A nuclear rotor with two frozen quasiparticles at spin 13: bounds from sums of squares

A rigid core with rotational constants a_k = 2, 6, 1 carries a fixed angular momentum j = (11/2, 0, 11/2). Its energy is Σ a_k (S_k − j_k)², less the constant 90.75. On the 27 states of S = 13, with [S_x, S_y] = iS_z,
H = 2 S_x² + 6 S_y² + S_z² − 22 S_x − 11 S_z.
Bound the lowest eigenvalue E.

Bounds are rounded outwards (lower ones down, upper ones up). Gaps and percentages come from the printed numbers, unless stated otherwise.

A coherent state along the unit vector n has ⟨S_x²⟩ = 162.5 n_x² + 6.5, so ⟨H⟩ = 325 n_x² + 975 n_y² + 162.5 n_z² − 286 n_x − 143 n_z + 58.5. At n = (0.57, 0, √0.6751), E ≤ −6.7. At the unrounded minimum the curvatures of ⟨H⟩/S are 30.22 and 138.4, so harmonic fluctuations would lower its −6.72 by (√138.4 − √30.22)²/4, to −16.54 (uncertified). With m the projection on the unrounded best n, the states m = 12 and 11 lie 84.3 and 164 above m = 13, and |⟨13|H|11⟩| ≈ 39.0. Mixing m ≥ 11 gives E ≤ −15.55, m ≥ 9 gives E ≤ −16.97, m ≥ 5 gives E ≤ −17.30 and m ≥ −3 gives E ≤ −17.32.

Berezin–Lieb. H is an integral over coherent-state projectors, which resolve the identity, of a function found by S_x → 14 n_x and S_x² → 14·14.5 n_x² − 7. So E is at least that function's minimum on the sphere. The function is 406 n_x² + 1218 n_y² + 203 n_z² − 308 n_x − 154 n_z − 63. Adding −111.65 (n² − 1) and completing squares, E ≥ −63 + 111.65 − 154²/294.35 − 77²/91.35 ≥ −96.9.

Real squares. Adding −0.5 times the Casimir S_x² + S_y² + S_z² = 182 gives H − 91 = 1.5 S_x² + 5.5 S_y² + 0.5 S_z² − 22 S_x − 11 S_z. Completing each square, E ≥ 91 − 11²/1.5 − 5.5²/0.5 ≥ −50.2. Equality would need the sharp values S_x ≈ 7.33, S_y = 0 and S_z = 11, against ΔS_x ΔS_y ≥ |⟨S_z⟩|/2 = 5.5.

Complex squares are positive too, and bring in the commutators:
A = 1.408 S_x + 2.57 iS_y − 10.73, A†A = 1.982464 S_x² + 6.6049 S_y² − 30.21568 S_x − 3.61856 S_z + 115.1329,
B = 0.408 S_z − 0.54 iS_y − 4.215, B†B = 0.2916 S_y² + 0.166464 S_z² − 0.22032 S_x − 3.43944 S_z + 17.766225.
With −0.592 times the Casimir,
H − 107.744 = 1.408 S_x² + 5.408 S_y² + 0.408 S_z² − 22 S_x − 11 S_z = A†A/1.408 + B†B/0.408 + r S_y² − 10.73²/1.408 − 4.215²/0.408,
where r = 5.408 − 2.57²/1.408 − 0.54²/0.408 ≈ 0.0023 > 0. So E ≥ 107.744 − 10.73²/1.408 − 4.215²/0.408 ≥ −17.58.

Diagonalization gives E ≤ −17.3239, which is about 10.6 below the best coherent state's −6.72. Gaps are shares of that 10.6. The ground state's unrounded moments give ⟨A†A/1.408⟩ ≈ 0.057, ⟨B†B/0.408⟩ ≈ 0.18 and ⟨r S_y²⟩ ≈ 0.0067. The harmonic estimate is too high by 7.4%. The best sums of squares of polynomials of degree d in the spin give these bounds, beside the (uncertified) moments of their dual solutions. Each row has its own certificate, which isn't printed, so d = 1 can beat the rounded squares above.
d | operators | E ≥ | gap | ⟨S_x²⟩ | ⟨S_y²⟩ | ⟨S_z²⟩ | ⟨S_x⟩ | ⟨S_z⟩ | time
1 | 4 | −17.5641 | 2.3% | 67.40 | 2.84 | 111.76 | 7.62 | 10.33 | 30 ms
2 | 9 | −17.3243 | 0.0038% | 66.95 | 2.90 | 112.15 | 7.60 | 10.33 | 70 ms
exact | – | −17.3240 | – | 66.95 | 2.90 | 112.15 | 7.60 | 10.33 | –

For other spins, with the linear terms multiplied by S/13, the energy, that scale and each method's gap are below. The row S = 13 uses the figures above, and the others unrounded ones.
S | E ≤ | scale | Berezin–Lieb | real squares | d = 1 | d = 2
3 | 5.8 | 2.74 | 740% | 261% | 17% | 0.14%
13/2 | 5.3 | 5.51 | 744% | 292% | 4.9% | 0.026%
13 | −17.3 | 10.6 | 751% | 310% | 2.3% | 0.0038%
26 | −147.4 | 20.8 | 752% | 318% | 1.1% | ≤0.01%
52 | −747.6 | 41.2 | 754% | 323% | 0.56% | ≤0.01%